CH₃ torsion in methyl chloroformate: the A–E splitting

The CH₃ group of methyl chloroformate (SMILES COC(=O)Cl), with the dihedral O–C–O–C near 0°, turns about its C–O bond. In cm⁻¹, on 2π-periodic functions,

H = −5.5 d²/dφ² + V, V = 437(1 − cos 3φ)/2 + 15(1 − cos 6φ)/2.

V was fitted to MP2/def2-TZVP energies along a relaxed scan, and F = 5.5 comes from the reduced moment of inertia; the rounded numbers define H.

H mixes the waves exp(imφ) only within a class of m modulo 3. Let E_A and E_E be the lowest levels for m ≡ 0 and m ≡ 1, and bound δ = E_E − E_A. All claims are about this model, not about experiment.

Bounds, including derived ones, are rounded outwards (lower ones down, upper ones up). Widths, ratios and the difference of two Ritz values come from the printed numbers.

With c = cos 3φ, V = 233.5 − 218.5c − 15c² ≥ 0. The positive function exp(bc) has local energy Hψ/ψ = V + 49.5(bc − b²(1 − c²)). At b = 1.44 that is 130.8568 − 147.22c + 87.6432c², least at c = 0.840, so by Barta's inequality both levels are at least 69.03.

In plane waves the diagonal is 5.5m² + 226, and m is coupled to m ± 3 by −109.25 and to m ± 6 by −3.75. For E_E keep the 5 waves m = −5, −2, 1, 4, 7, whose diagonal entries are 363.5, 248, 231.5, 314, 495.5. The lowest eigenvector of this block is about (0.231, 0.585, 0.677, 0.367, 0.102), and gives E_E ≤ 76.07.

Since V ≥ 0 and E_E ≤ 76.1, on the omitted waves H − E_E is at least the diagonal matrix 5.5m² − 76.1, which is 275.9 at m = −8, 473.9 at m = 10, 589.4 at m = −11 and 853.4 at m = 13, and larger beyond. Eliminating them (a Schur complement) therefore takes at most Σₘ H_am H_mb/(5.5m² − 76.1) from the block, as a matrix in a and b. The corners lose 109.25²/275.9 + 3.75²/589.4 = 43.284 at m = −5 and 109.25²/473.9 + 3.75²/853.4 = 25.202 at m = 7; the off-diagonal entries beside them lose 1.48 and 0.865, and the diagonal loses 0.0510 at m = −2 and 0.0297 at m = 4. With 72.51 subtracted from its diagonal, the lowered block has the positive pivots 247.7, 125.9, 61.23, 34.44, 0.083. So E_E ≥ 72.51.

Keeping more waves of least |m| in each class gives:

waves | E_A | E_E | δ | width/final δ | time
1 | ≤ 226.0 | ≤ 231.5 | no bound | – | 1 ms
3 | [28, 93] | [−90, 96] | [−183, 68] | 37000 | 7 ms
5 | [73.30, 75.45] | [72.51, 76.07] | [−3.0, 2.8] | 860 | 20 ms
7 | [74.109, 74.164] | [74.10, 74.21] | [−0.07, 0.11] | 27 | 30 ms
9 | [74.12227, 74.12299] | [74.1288, 74.1305] | [0.0058, 0.0083] | 0.37 | 40 ms
11 | [74.1223831, 74.1223887] | [74.129122, 74.129139] | [0.006733, 0.006756] | 0.0034 | 60 ms
13 | [74.122383748, 74.122383776] | [74.129124818, 74.129124904] | [0.00674104, 0.00674116] | 1.8×10⁻⁵ | 80 ms

With 1 wave the omitted floor, 49.5 at |m| = 3, is not above the rounded upper bound 226, so E_A has no Schur bound. Barta's bound misses E_A by 5.1, or 760 times δ, and the Schur bound overtakes it with 5 waves. The two levels' brackets separate with 9 waves. The difference of two Ritz values is no bound: with 7 waves it is 0.046. For methyl chloroformate the splitting is 202.09 to 202.10 MHz, 0.00123 of the free rotor's value 5.5 cm⁻¹.

Changing one thing at a time:

change | waves | E_A | δ | lower end/0.00674104
CD₃ (F = 2.92) | 17 | [54.874, 54.875] | [6.429×10⁻⁵, 6.430×10⁻⁵] | 0.00954
CT₃ (F = 2.05) | 19 | [46.290, 46.291] | [2.367×10⁻⁶, 2.368×10⁻⁶] | 0.000351
cos 6φ term dropped | 13 | [70.288, 70.289] | [0.00771660, 0.00771662] | 1.14
coefficient 437 lowered to 370 | 13 | [68.460, 68.461] | [0.01521, 0.01522] | 2.26
coefficient 437 raised to 500 | 13 | [79.075, 79.076] | [0.003285, 0.003286] | 0.487

Without the term in cos 6φ H is Mathieu's operator with q = 437/49.5 ≈ 8.82828. The deep-well formula 297·√(2/π)·q^(3/4)·exp(−4√q) gives 0.008366, which is 1.08 times the certified 0.00771660.

Gaps and ratios use the printed bounds unless stated. Intermediate decimals and uncertified values are each rounded from full precision. The final splitting is the row with 13 waves.